The transverse-field Ising model on an elongated triangular cupola, at Γ = 4

With Pauli matrices on 15 sites, H = C − Γ Σ Xᵢ and C = Σ J ZᵢZⱼ over 27 bonds:
J = 2 on 13–14, 13–15, 14–15
J = 1 on 1–2, 3–4, 5–6
J = −1 on the path 7–8–…–12, 1–6, 1–7, 1–13, 2–3, 2–8, 2–13, 3–9, 3–14, 4–5, 4–10, 4–14, 5–11, 5–15, 6–12, 6–15, 7–12
Bound the lowest energy E₀.

Bounds are rounded outwards (lower ones down, upper ones up), and the values g(b) are rounded down before they are summed. Errors come from the printed bounds.

C is least, −16, in 54 configurations, such as {1,2,3,6,7,8,9,12,13} down, which frustrates 1–2, 3–14, 6–15, 9–10, 11–12, 14–15. So −16 − 15×4 = −76 ≤ E₀ ≤ −60, the energy with every X = 1. Give each site half of its bonds' energy, of size at most ½Σ|J|. Xᵢ anticommutes with that, so E₀ ≥ −6×√(4² + 1.5²) − 6×√(4² + 2²) − 3×√(4² + 3²) ≥ −67.465.

No off-diagonal element is positive, so E₀ ≥ min Hψ/ψ over configurations, for any ψ > 0 (Barta). Take ψ = r^(C/2) with r = 0.8975. If flipping site i raises C by 2bᵢ, then Hψ/ψ = Σ g(bᵢ) with g(b) = −b/2 − 4×0.8975ᵇ, which is at least −5.091 at b = 6, −4.596 at 4, −4.392 at 3, −4.223 at 2, −4.09 at 1, −4 at 0, −3.957 at −1, −3.966 at −2, −4.033 at −3, −4.165 at −4, −4.654 at −6. The worst configuration at each value of C:
C | configurations | down spins of the worst | Hψ/ψ
−16 | 54 | {1,2,3,6,7,8,9,12,13} | g(6) + 2g(4) + 2g(3) + 4g(2) + 4g(1) + 2g(0) ≥ −64.319
−14 | 96 | {1,2,3,6…10,12,13} | g(6) + g(4) + 3g(3) + 5g(2) + g(1) + 2g(0) + 2g(−1) ≥ −63.982
−12 | 506 | {1…13} | g(6) + 6g(3) + 2g(2) + 4g(0) + 2g(−2) ≥ −63.821
−10 | 1104 | {2,3,6,7,8,9,13} | 4g(4) + 2g(3) + g(2) + 2g(1) + 2g(0) + 2g(−1) + 2g(−2) ≥ −63.417
−8 | 1866 | {2,3} | 2g(4) + 4g(3) + 2g(2) + 2g(1) + 2g(0) + g(−2) + 2g(−4) ≥ −63.682
−6 | 3216 | {1,6,7} | 2g(4) + 3g(3) + 3g(2) + g(1) + g(0) + 2g(−1) + g(−2) + 2g(−4) ≥ −63.337
−4 | 4050 | {2,3,4,5,8,9,10,11} | 2g(4) + 2g(3) + 2g(2) + 4g(1) + 2g(0) + 2g(−4) + g(−6) ≥ −63.766
−2 | 4368 | {2,3,4,5,7…11} | g(4) + 3g(3) + 3g(2) + g(1) + 2g(0) + 2g(−1) + 2g(−4) + g(−6) ≥ −63.429
0 | 4254 | {1…12} | 6g(3) + 6g(0) + 3g(−6) ≥ −64.314
2 | 3600 | {1…5,7…11} | 3g(3) + 2g(2) + 2g(1) + 3g(0) + g(−1) + g(−2) + g(−4) + 2g(−6) ≥ −63.198
4 | 2958 | {1…5,8,9,10,11} | 2g(3) + 2g(2) + 3g(1) + 3g(0) + g(−1) + 2g(−4) + 2g(−6) ≥ −63.095
6 | 2288 | {1…11} | 3g(3) + 2g(1) + 5g(0) + g(−2) + g(−3) + 3g(−6) ≥ −63.317
8 | 1710 | {1…10} | 2g(3) + 2g(1) + 4g(0) + 2g(−1) + 2g(−2) + 3g(−6) ≥ −62.772
10 | 1200 | {1…9} | g(3) + 3g(1) + 3g(0) + 2g(−1) + 3g(−2) + 3g(−6) ≥ −62.436
12 | 806 | {1…9,11} | g(3) + 2g(1) + 4g(0) + g(−1) + 2g(−2) + 2g(−3) + 3g(−6) ≥ −62.489
14 | 432 | {1…8,10} | 2g(1) + 3g(0) + 3g(−1) + 3g(−2) + g(−3) + 3g(−6) ≥ −61.944
16 | 180 | {1…7,9} | g(1) + 2g(0) + 4g(−1) + 4g(−2) + g(−3) + 3g(−6) ≥ −61.777
18 | 80 | {1…7,9,11} | 3g(0) + 3g(−1) + 3g(−2) + 3g(−3) + 3g(−6) ≥ −61.83
So Barta's bound is E₀ ≥ −64.319.

The eigenvector certifies −62.03281 ≤ E₀ ≤ −62.03280. It has mean X ≈ 0.97, and weight ≈ 0.010 on the 54 minima of C. Optimized Barta and Rayleigh bounds, with sizes counted after symmetry, and errors from that upper end relative to the 2.0328 that it gains below −60:
  log ψ ∝ C (1 parameter): −64.312 (112%) and −62.012 (1.0%)
  a weight per bond (7 parameters): −63.118 (53%) and −62.018 (0.73%)
  + ZᵢZⱼ at distance 2 (14 parameters, 0.2 s): −62.226 (9.5%) and −62.03251 (0.014%)
  + all ZᵢZⱼ (21 parameters, 0.2 s): −62.174 (6.9%) and −62.03267 (<0.01%)
  + any function of each bᵢ (27 parameters, 1 s): −62.066 (1.6%) and −62.03279 (<0.01%)
Minimizing ⟨H⟩ subject only to ⟨O†O⟩ ≥ 0 needs no enumeration. It gives −62.086 (2.6%; 66 moments) with O spanned by 1 and single Paulis, −62.086 (2.6%; 180 moments) with bond ZZ too and −62.0339 (0.054%; 1421 moments, 3 s) with all bond strings.

The two simple lower bounds at other fields, each retuned, with wC shared out among the sites and the rest bounded by C's minimum:
Γ | w | anticommutation ≥ | r | Barta ≥ | E₀ ≤
0.25 | 0.1 | −19.25 | 0.602 | −17.66 | −16.74
1 | 0.3 | −28.82 | 0.754 | −24.98 | −21.91
3 | 0.9 | −54.44 | 0.8723 | −50.38 | −47.64
10 | 1 | −153.19 | 0.9536 | −151.93 | −150.86